Stability against breakup of charges (+2, −1, −3, +2) of masses (∞, 10, 3, 1)

Four point charges move in continuous three-dimensional space, with H = Σ pᵢ²/2mᵢ + Σᵢ<ⱼ qᵢqⱼ/rᵢⱼ and ħ = 1. Particles 1 to 4 have charges +2, −1, −3, +2 and masses ∞, 10, 3, 1. E is the bottom of the spectrum. Labels such as 12 name groups of particles. Is there a bound state, and by how much?

All bounds are rounded outwards (lower ones down, upper ones up). Percentages come from the printed numbers and, except the first trial function's, are rounded down.

By the HVZ theorem the continuum starts at the lowest breakup into two fragments. A trial energy proves binding only against lower bounds on those. A fragment with no attraction counts as 0, and a pair with attraction −g/r and ν = 1/mᵢ + 1/mⱼ has −g²/(2ν). Triples are bounded below by a verified local energy (Barta) or by their pairs. Upper bounds come from Gaussians or from their own breakups. Rounded outwards:
12: g = 2, ν = 0.1, energy −20
13: g = 6, ν = 1/3, energy −54
24: g = 2, ν = 1.1, energy [−1.819, −1.818]
34: g = 6, ν = 4/3, energy −13.5
123: [−54.084, −54.000], not shown to be below its pair 13
124: [−20.028, −20.000], not shown to be below its pair 12
134: [−56.086, −55.972], at least 3.6% below its pair 13
234: [−13.521, −13.500], not shown to be below its pair 34

The breakups are:
fragments | their charges | energy
134 + 2 | +1, −1 | [−56.086, −55.972]
13 + 24 | −1, +1 | [−55.819, −55.818]
123 + 4 | −2, +2 | [−54.084, −54.000]
12 + 34 | +1, −1 | −33.5
124 + 3 | +3, −3 | [−20.028, −20.000]
234 + 1 | −2, +2 | [−13.521, −13.500]
14 + 23 | +4, −4 | 0
The lowest is 134 + 2. If the lowest breakup has oppositely charged fragments, their 1/r tail binds them. Here every breakup is of that type. So the system is bound whatever a trial function gives.

A first trial function is exp(−Σ aᵢⱼrᵢⱼ²), with a₁₂ = 0.76, a₁₃ = 91, a₂₄ = 1.0, a₃₄ = 0.47 and the rest zero. Its kinetic energy is (3/2)Σaν ≈ (3/2)(0.76 × 0.1 + 91 × 1/3 + 1.0 × 1.1 + 0.47 × 4/3) ≈ 48.2. Each ⟨1/r⟩ is √(8/(πΩ)), where Ω is the pair's resistance in a network of conductances aᵢⱼ: Ω₁₂ = 0.9271, Ω₁₃ = 0.01096, Ω₁₄ = 1.112, Ω₂₃ = 0.9316, Ω₂₄ = 0.7755, Ω₃₄ = 1.111. The potential energy is −2 × 1.657 − 6 × 15.24 + 4 × 1.513 + 3 × 1.653 − 2 × 1.812 − 6 × 1.514 ≈ −96.5. The total, about −48.3, is 14% short of −56.086.

Sums of such Gaussians, with every aᵢⱼ locally optimized as a random search adds terms, under a growing cap on their widths, give in ball arithmetic the upper bounds U. Margins are relative, and rounded down.
Gaussians | U | margin below −56.086 | below −55.972 (no proof) | seconds
1 | −48.4 | −13.8% | −13.6% | 0.01
3 | −56.2 | 0.203% | 0.407% | 0.06
8 | −56.8 | 1.27% | 1.47% | 0.2
20 | −57.172 | 1.93% | 2.14% | 0.6
60 | −57.246 | 2.06% | 2.27% | 1.6
200 | −57.252 | 2.07% | 2.28% | 7.4

U first passes −56.086 with three Gaussians. The system is bound, by at least 1.16. A separate splitting of H into triples gives E ≥ −58.73, so the binding energy is at most 2.76.

In the last trial state (⟨1/r⟩ is rounded so as to raise the energy, and ⟨r⟩ is uncertified):
pairs | qᵢqⱼ | ⟨1/r⟩ | ⟨r⟩ | ⟨r⟩ of the pair alone
12 | −2 | 1.5837 | 0.758 | 0.0750
13 | −6 | 17.975 | 0.0835 | 0.0833
14 | +4 | 2.0630 | 0.686 | –
23 | +3 | 1.5591 | 0.763 | –
24 | −2 | 1.9282 | 0.746 | 0.825
34 | −6 | 2.0928 | 0.690 | 0.333